Two-orbital bosons with pair exchange on the maple-leaf lattice at filling 1/2

Each site of the infinite maple-leaf lattice (the 3.3.3.3.6 tiling, whose bonds form disjoint hexagons, disjoint triangles and dimers) holds any number of bosons a and b, with n = n_a + n_b. A site has 2 hexagon bonds, 2 triangle bonds and 1 dimer bond.
H = −Σ_hexagon K_ij − 2 Σ_triangle K_ij − Σ_dimer K_ij + Σ u_i, with K_ij = a_i†a_j + b_i†b_j + h.c. and u = (15/4)n(n − 1) − ¾(a†² + b†²)(a² + b²).
Bound e, the lowest energy per site at mean density ⟨n⟩ = 1/2.

Bounds and percentage ranges are rounded outwards (lower ends down, upper ends up). Gaps and other percentages come from the printed numbers.

Anderson's bound writes H as a sum of overlapping cluster Hamiltonians h, each at least its lowest level. A chemical potential handles the density: replacing u by v = u + 5n shifts e by 2.5. Each h conserves N = Σ n, so small N can be diagonalized (levels at or near the minimum are rounded down, to certified floors). For the tail of large N, h is bounded by a sum of one-site floors, since ±K_ij ≤ n_i + n_j, and (a†² + b†²)(a² + b²) ≤ n² gives u ≥ −(15/4)n + 3n².
A hexagon bond has h = −K₁₂ + (1/7)(v₁ + v₂). On |b, b⟩, |a, b⟩, |a, a⟩, |b², 0⟩, |ab, 0⟩, |a², 0⟩ (symmetrized) it is [10/7, 0, 0, −2, 0, 0; 0, 10/7, 0, 0, −2, 0; 0, 0, 10/7, 0, 0, −2; −2, 0, 0, 16/7, 0, −3/14; 0, −2, 0, 0, 5/2, 0; 0, 0, −2, −3/14, 0, 16/7]. For N = 0…3 the lowest levels are 0, −0.2858, −0.276, 0.217. For whole n the floor is (3/7)n² − (23/28)n ≥ 0.6n − 79/70 on each end, so h ≥ 0.6N − 79/35, which is at least 0.1428 from N = 4 on.
A triangle bond has 2 times the h of a hexagon bond.
A dimer bond has the same h as a hexagon bond.
So e ≥ −2.5 − 0.2858 − 0.5716 + 1/2 × (−0.2858) ≥ −3.501.

Trial states bound e from above. The best Gutzwiller product of one-site states that was found has probabilities P(0), P(1), … ≈ 0.566, 0.371, 0.059, 0.004, <0.001, … with a condensate amplitude of 0.69. From its unrounded amplitudes, on-site energy 0.4034 and hopping −3.3606 give e ≤ −2.957. Products of clusters of 2 sites, holding 1/6 of the hexagon bonds and 1/3 of the triangle bonds, give −2.964. Those of 3 sites, holding all the triangle bonds, give −2.984.

In the table, a cluster's bonds first have equal weights within a class, each with its share of its ends. Then each u, n and bond gets its own weight. The chemical potential is optimized for every entry. Sectors up to the listed N (lower for a row's smaller clusters) are certified one by one, on symmetric states, which hold the lowest level by Perron–Frobenius. Gaps from the reweighted bounds to −2.984 are relative to T = 3.36, the size of the hopping energy in the cluster product.
clusters | sites | N ≤ | states in the largest sector | e ≥ (equal) | e ≥ (reweighted) | gap | seconds
bonds | 2, 2, 2 | 18 | 670 | −3.501 | −3.501 | 15% | 1
pairs of adjacent bonds of one class + dimer bonds | 3, 3, 2 | 7 | 416 | −3.318 | −3.293 | 9.2% | 0.4
triangles | 3, 3 | 7 | 792 | −3.285 | −3.284 | 8.9% | 0.3
two triangles on one bond | 4, 4 | 8 | 6435 | −3.266 | −3.264 | 8.3% | 1

For the two triangles on one bond, leaving the weights of n, of u or of the bonds unoptimized gives −3.265, −3.266 or −3.265. With all weights free, also making equivalent sites agree on every P(n) up to n = 4 adds nothing visible. Thus −3.264 ≤ e ≤ −2.984, and the Gutzwiller bound is too high by 0.80% to 9.2% of T.

With the hopping scaled by s, using reweighted two triangles on one bond:
s | e ≥ | Gutzwiller e ≤
1/4 | −0.722 | −0.572
1/2 | −1.549 | −1.317
3/4 | −2.402 | −2.124
5/4 | −4.131 | −3.802
3/2 | −5.001 | −4.655
2 | −6.743 | −6.375
As e is concave in s, the true hopping energy at s = 1 is at least (−6.743 + 2.984)/1 = −3.759 and at most (−2.984 + 0.722)/0.75 = −3.016.